The critical coupling of a confined well in two dimensions

(a) A particle in two dimensions is kept in r < 1, with ∂ψ/∂n = −ψ at r = 1. It has H = p² − λv, with ħ = 1 and v = (1 − 2r²)². Enclose the coupling λ₁ above which it has a negative level.
(b) Enclose the coupling λ₁ above which it has a negative level with angular momentum ℓ = 2. The rest is as in (a).

Bounds are rounded outwards (lower ones down, upper ones up), and β is rounded up. Gaps and percentages come from the rounded numbers as printed.

(a) The lowest state f is radial. Here ∇²f = f″ + f′/r, with weight r. The wall sets f′(1) = −f(1). Let G invert f ↦ −∇²f; here Grⁿ = (n + 3 − rⁿ⁺²)/((n + 2)²). Then 1/λ₁ is the top eigenvalue of the positive Birman–Schwinger operator K = Gv. The trace of K is (Gv)(0) = 3/4 − 5/4 + 7/9 = 5/18, so λ₁ ≥ 18/5 = 3.6.

For f > 0 and g = Kf, −∇²g = vf, so Barta's inequality and the Rayleigh quotient of g give inf f/g ≤ λ₁ ≤ ∫vfg/∫vg². Integrals use ∫rⁿ = 1/(n + 2) with the weight.

With f = 1, vf = 1 − 4r² + 4r⁴ and g = (1/36)h, where h = 10 − 9r² + 9r⁴ − 4r⁶.
  (10 − 9r² + 9r⁴ − 4r⁶)(f/g − 18/5) = 162r²/5 − 162r⁴/5 + 72r⁶/5 = (72/5)r²(r² − 9/8)² + 567r²/40 ≥ 0
  ∫vfh = 5 − 49/4 + 85/6 − 19/2 + 26/5 − 4/3 = 77/60
  ∫vh² = 50 − 145 + 1381/6 − 1003/4 + 433/2 − 413/3 + 458/7 − 22 + 32/9 = 2579/252
So λ₁ ≥ 18/5 = 3.6 and λ₁ ≤ 36·(77/60)/(2579/252) = 58212/12895 < 4.515.

By the trace, K's other eigenvalues are at most 5/18 − 12895/58212 ≤ 0.057 = β. This f has ∫vf² = 1/2 − 1 + 2/3 = 1/6, and Temple's inequality for K gives λ₁ ≥ (∫vfg − β∫vf²)/(∫vg² − β∫vfg) = (77/2160 − 0.057·(1/6))/(2579/326592 − 0.057·(77/2160)) > 4.458.

So 4.458 ≤ λ₁ ≤ 4.515, a gap of 1.3% of λ₁ itself. Numerically (uncertified) λ₁ ≈ 4.4875. On the same scale the lower bounds 3.600, 3.600 and 4.458 miss it by 20%, 20% and 0.66%, and the upper by 0.61%.

(b) Writing ψ = r²e^(2iθ)f(r) makes f a radial function in 6 dimensions, with ∇²f = f″ + 5f′/r and weight r⁵. The wall sets f′(1) = −3f(1). Let G invert f ↦ −∇²f; here Grⁿ = ((n + 5)/3 − rⁿ⁺²)/((n + 2)(n + 6)). The trace of K is (Gv)(0) = 5/36 − 7/24 + 1/5 = 17/360, so λ₁ ≥ 360/17 > 21.17.

Integrals use ∫rⁿ = 1/(n + 6) with the weight.

With f = 1, vf = 1 − 4r² + 4r⁴ and g = (1/360)h, where h = 17 − 30r² + 45r⁴ − 24r⁶.
  (17 − 30r² + 45r⁴ − 24r⁶)(f/g − 21) = 3 + 630r² − 945r⁴ + 504r⁶ = 504r²(r² − 15/16)² + 3 + 5985r²/32 ≥ 0
  ∫vfh = 17/6 − 49/4 + 233/10 − 27 + 138/7 − 6 = 251/420
  ∫vh² = 289/6 − 272 + 3833/5 − 1443 + 27249/14 − 7521/4 + 1282 − 2736/5 + 1152/11 = 24953/4620
So λ₁ ≥ 21 and λ₁ ≤ 360·(251/420)/(24953/4620) < 39.84.

By the trace, K's other eigenvalues are at most 17/360 − 24953/993960 ≤ 0.023 = β. This f has ∫vf² = 1/6 − 1/2 + 2/5 = 1/15, and Temple's inequality for K gives λ₁ ≥ (∫vfg − β∫vf²)/(∫vg² − β∫vfg) = (251/151200 − 0.023·(1/15))/(24953/598752000 − 0.023·(251/151200)) > 36.26.

So 36.26 ≤ λ₁ ≤ 39.84, a gap of 9.0% of λ₁ itself. Numerically (uncertified) λ₁ ≈ 39.725. On the same scale the lower bounds 21.17, 21.00 and 36.26 miss it by 47%, 47% and 8.7%, and the upper by 0.29%.